Proving Temple's hypothesis for ¹Σ⁺, ³Σ⁺ and ³Π in BeH₂⁴⁺ (line with spacings R and 3R/2, R = 1.25 bohr)

Two electrons move in the continuum around fixed nuclei: H(1), Be and H(2) lie on a line in that order, with spacings R and 3R/2, where R = 1.25. In atomic units Ĥ = h₁ + h₂ + 1/r₁₂, with h = −∇²/2 − 1/r_H(1) − 4/r_Be − 1/r_H(2). Energies omit the nuclear repulsion, 4/1.25 + 4/1.875 + 1/3.125 ≈ 5.653. The point group is C∞v, of whose rotations about the z axis only multiples of 45° are used to sort the states. In each of the sectors ¹Σ⁺ (totally symmetric), ³Σ⁺ and ³Π (transforming like x), the levels are E₀ ≤ E₁ ≤ …, with each multiplet counted once. How much repulsion must a bound on E₁ keep for Temple's inequality to bound E₀?

Bounds are rounded outwards (lower ones and ρ down, upper ones up). Gaps and widths come from the printed numbers, and the gaps are rounded up.

For a normalized ψ of K symmetrized correlated Gaussians, λ = ⟨Ĥ⟩ is an upper bound and r = (Ĥ − λ)ψ is the residual. If λ < ρ ≤ E₁, then (Ĥ − E₀)(Ĥ − ρ) ≥ 0, which gives Temple's E₀ ≥ λ − ‖r‖²/(ρ − λ). Even with half its kinetic energy, h is certified to stay above −18.5. So with T the electrons' kinetic energy and any s > 0, Ĥ + c ≥ (T + s)/2 for c = 37 + s/2. Dividing the product by Ĥ + c discounts the residual's short wavelengths, and gives the weighted bound E₀ ≥ λ − μ(ρ + c)/(ρ − λ) for a certified μ ≥ 2⟨r|(T + s)⁻¹|r⟩. Both norms are rounded up far enough to cover the rounding of λ.

The states of h below −0.9 are counted by the eigenvalues above 1 of its Birman–Schwinger kernel. Expanding that in 1950 Sturmians, with a bound on the rest, shows that eigenvalue number 31 is at most 0.94, so there are only 30: 10×σ + 6×π + 3×δ + φ. Gaussian orbitals |i⟩ approximate those, and 7×σ + 3×π + δ more, marked °, allow for correlation. Bounds on their residuals prove h ≥ Σ eᵢ|i⟩⟨i| − 0.9(1 − P), where P projects on all 45. These are the main ones used below, with their radius about the centre of charge, their mean inverse distance from each kind of centre (which shows where they sit) and their e:

orbital | √⟨r²⟩ | ⟨1/r_H(1)⟩ | ⟨1/r_Be⟩ | ⟨1/r_H(2)⟩ | e
1σ | 0.447 | 0.81 | 4.00 | 0.53 | −9.338
2σ | 1.34 | 1.39 | 1.05 | 0.45 | −3.654
3σ | 1.49 | 0.53 | 1.00 | 0.87 | −3.258
1π | 1.26 | 0.67 | 1.07 | 0.48 | −3.136
4σ | 2.0 | 0.56 | 0.67 | 0.94 | −2.196
2π | 2.1 | 0.54 | 0.57 | 0.51 | −1.851
5σ | 2.4 | 0.67 | 0.66 | 0.48 | −1.827
6σ | 2.9 | 0.49 | 0.55 | 0.35 | −1.635
3π | 2.7 | 0.43 | 0.55 | 0.35 | −1.613
4π | 3.1 | 0.39 | 0.38 | 0.41 | −1.167
5π | 4.0 | 0.32 | 0.34 | 0.31 | −1.057
10σ | 4.9 | 0.30 | 0.33 | 0.23 | −0.966
7π° | 2.8 | 0.60 | 0.74 | 0.38 | −0.320
14σ° | 2.7 | 1.15 | 0.82 | 0.50 | −0.226
8π° | 2.0 | 0.71 | 1.12 | 0.49 | −0.107
16σ° | 0.97 | 0.98 | 2.68 | 0.55 | 3.738

Without repulsion a configuration has its bare energy, the sum of its e. A state with an electron outside P is only known to lie above −9.338 − 0.9 = −10.238, a ceiling on every bound from these orbitals. Bazley's projection restores part of the repulsion: by Cauchy–Schwarz, 1/r₁₂ is at least the operator that is (Q r₁₂ Q)⁻¹ on a set Q of configurations and 0 elsewhere, so that replacement lowers every level. A bound is set either by an eigenvalue of the matrix inside Q or by something left outside. Q starts from the lowest two configurations. Each later step adds the lowest one outside if that holds the bound down, and otherwise the one that gains most at that step. The first few give a certificate: with their bare energies D on a diagonal and a rounded matrix M ≥ Q r₁₂ Q, completing squares in D + M⁻¹ − x leaves as many negative ones as there are eigenvalues below x. That is done with the exact M⁻¹ and shown rounded, without terms under 0.0005, and rounding M and x can leave it a little below the table's row for the same configurations. The conclusions use each table's last row, and not these short certificates. Each table also shows how far below λ the two bounds on E₀ fall with that ρ, rounded up.

¹Σ⁺ has 17·18/2 (σ⊗σ) + 9·10/2 (π⊗π) + 4·5/2 (δ⊗δ) + 1·2/2 (φ⊗φ) = 209 configurations. With K = 128 (15 s), λ = −16.3279863, ‖r‖² = 1.41, s = 10, c = 42 and μ = 2.92×10⁻⁶.

added to Q | its bare energy | ρ set by | ρ | ρ − λ | Temple gap | weighted gap
nothing |  | 1σ 2σ | −12.992 | 3.3359863 | 0.423 | 0.0000254
(1σ)² | −9.338 − 9.338 = −18.676 | 1σ 2σ | −12.992 | 3.3359863 | 0.423 | 0.0000254
1σ 2σ | −9.338 − 3.654 = −12.992 | 1σ 3σ | −12.596 | 3.7319863 | 0.378 | 0.0000231
1σ 3σ | −9.338 − 3.258 = −12.596 | Q's matrix | −12.161 | 4.1669863 | 0.339 | 0.0000210
1σ 5σ | −9.338 − 1.827 = −11.165 | Q's matrix | −12.134 | 4.1939863 | 0.337 | 0.0000208
1σ 6σ | −9.338 − 1.635 = −10.973 | Q's matrix | −12.127 | 4.2009863 | 0.336 | 0.0000208
1σ 16σ° | −9.338 + 3.738 = −5.600 | Q's matrix | −12.120 | 4.2079863 | 0.336 | 0.0000208
all 209 |  | Q's matrix | −12.036 | 4.2919863 | 0.329 | 0.0000204

Dropping the repulsion already gives ρ > λ. For the first three, with x = −12.162:

rows of M | rows of M⁻¹, to four decimals | diagonal of D + M⁻¹ − x
0.548  −0.070  −0.147 | 1.8880  0.1044  0.1859 | −4.6260
−0.070  1.216  0.028 | 0.1044  0.8285  −0.0053 | −0.0015
−0.147  0.028  1.477 | 0.1859  −0.0053  0.6957 | 0.2617

The quadratic form is about −4.626(v₁ − 0.023v₂ − 0.040v₃)² + 0.269(v₃ − 0.004v₂)² + 0.0009v₂². Outside Q nothing is below 1σ 4σ at −11.534, so E₁ ≥ −12.162, against the table's −12.161.

³Σ⁺ has 17·16/2 (σ⊗σ) + 9·8/2 (π⊗π) + 4·3/2 (δ⊗δ) = 178 configurations. With K = 256 (50 s), λ = −12.117677, ‖r‖² = 0.959, s = 10, c = 42 and μ = 7.89×10⁻⁶.

added to Q | its bare energy | ρ set by | ρ | ρ − λ | Temple gap | weighted gap
nothing |  | 1σ 3σ | −12.596 | −0.478323 | no bound | no bound
1σ 2σ | −9.338 − 3.654 = −12.992 | Q's matrix | −12.214 | −0.096323 | no bound | no bound
1σ 3σ | −9.338 − 3.258 = −12.596 | Q's matrix | −11.931 | 0.186677 | 5.14 | 0.001271
1σ 6σ | −9.338 − 1.635 = −10.973 | Q's matrix | −11.917 | 0.200677 | 4.78 | 0.001183
1σ 5σ | −9.338 − 1.827 = −11.165 | Q's matrix | −11.911 | 0.206677 | 4.65 | 0.001149
1σ 14σ° | −9.338 − 0.226 = −9.564 | Q's matrix | −11.907 | 0.210677 | 4.56 | 0.001128
1σ 10σ | −9.338 − 0.966 = −10.304 | Q's matrix | −11.900 | 0.217677 | 4.41 | 0.001092
all 178 |  | Q's matrix | −11.865 | 0.252677 | 3.80 | 0.000941

In this order it takes two configurations to lift ρ above λ. For the first three, with x = −11.918:

rows of M | rows of M⁻¹, to four decimals | diagonal of D + M⁻¹ − x
1.285  −0.016  0.160 | 0.7839  −0.0023  −0.0458 | −0.2901
−0.016  1.504  −0.348 | −0.0023  0.6849  0.0866 | 0.0069
0.160  −0.348  2.757 | −0.0458  0.0866  0.3763 | 1.3213

The quadratic form is about 1.321(v₃ − 0.035v₁ + 0.066v₂)² − 0.292(v₁ − 0.003v₂)² + 0.0012v₂². Outside Q nothing is below 1σ 4σ at −11.534, so E₁ ≥ −11.918, against the table's −11.917.

³Π has 17·9 (σ⊗π) + 9·4 (π⊗δ) + 4·1 (δ⊗φ) = 193 configurations. With K = 256 (85 s), λ = −11.574153, ‖r‖² = 1.17, s = 10, c = 42 and μ = 1.19×10⁻⁵. This ψ also reaches ³Φ, which Bazley's bound puts above −10.238.

added to Q | its bare energy | ρ set by | ρ | ρ − λ | Temple gap | weighted gap
nothing |  | 1σ 2π | −11.189 | 0.385153 | 3.04 | 0.000952
1σ 1π | −9.338 − 3.136 = −12.474 | 1σ 2π | −11.189 | 0.385153 | 3.04 | 0.000952
1σ 2π | −9.338 − 1.851 = −11.189 | 1σ 3π | −10.951 | 0.623153 | 1.88 | 0.000593
1σ 3π | −9.338 − 1.613 = −10.951 | Q's matrix | −10.702 | 0.872153 | 1.35 | 0.000428
1σ 5π | −9.338 − 1.057 = −10.395 | Q's matrix | −10.690 | 0.884153 | 1.33 | 0.000422
1σ 8π° | −9.338 − 0.107 = −9.445 | Q's matrix | −10.679 | 0.895153 | 1.31 | 0.000417
1σ 7π° | −9.338 − 0.320 = −9.658 | Q's matrix | −10.677 | 0.897153 | 1.31 | 0.000416
all 193 |  | Q's matrix | −10.670 | 0.904153 | 1.30 | 0.000413

Dropping the repulsion already gives ρ > λ. For the first three, with x = −10.703:

rows of M | rows of M⁻¹, to four decimals | diagonal of D + M⁻¹ − x
1.253  −0.034  −0.376 | 0.8348  0.0097  0.1215 | −0.9362
−0.034  2.052  0.069 | 0.0097  0.4879  −0.0116 | 0.0019
−0.376  0.069  2.578 | 0.1215  −0.0116  0.4059 | 0.1579

The quadratic form is about −0.936(v₁ − 0.010v₂ − 0.130v₃)² + 0.174(v₃ − 0.060v₂)² + 0.0014v₂². Outside Q nothing is below 1σ 4π at −10.505, so E₁ ≥ −10.703, against the table's −10.702.

Below, E₀ is enclosed by λ and the smallest gap. Separate Ritz calculations bound E₁ from above. The width of E₀'s enclosure is given relative to the ionization energy (the ion's ground energy, from a separate trial function, less this level's upper bound: −9.335 + 16.327 = 6.992 for ¹Σ⁺, −9.335 + 12.117 = 2.782 for ³Σ⁺, −9.335 + 11.574 = 2.239 for ³Π).

sector | leading configurations of E₀ → E₁ (uncertified) | E₀ | width | E₁ | E₁ − E₀
¹Σ⁺ | (1σ)² (98%) → 1σ 2σ (94%) | [−16.3280067, −16.3279863] | 0.00029% | [−12.036, −12.011] | [4.291, 4.318]
³Σ⁺ | 1σ 2σ (97%) → 1σ 3σ (97%) | [−12.118618, −12.117677] | 0.034% | [−11.865, −11.856] | [0.252, 0.263]
³Π | 1σ 1π (96%) → 1σ 2π (95%) | [−11.574566, −11.574153] | 0.018% | [−10.67, −10.656] | [0.904, 0.919]

The second Ritz value of ψ's Gaussians, −11.937 in ¹Σ⁺ and −10.646 in ³Π, is above E₁ and would be a false ρ. The lowest triplet is ³Σ⁺, as the same methods give ³Π ≥ −11.574566, ³Δ ≥ −10.527 and at least −10.238 in every other sector.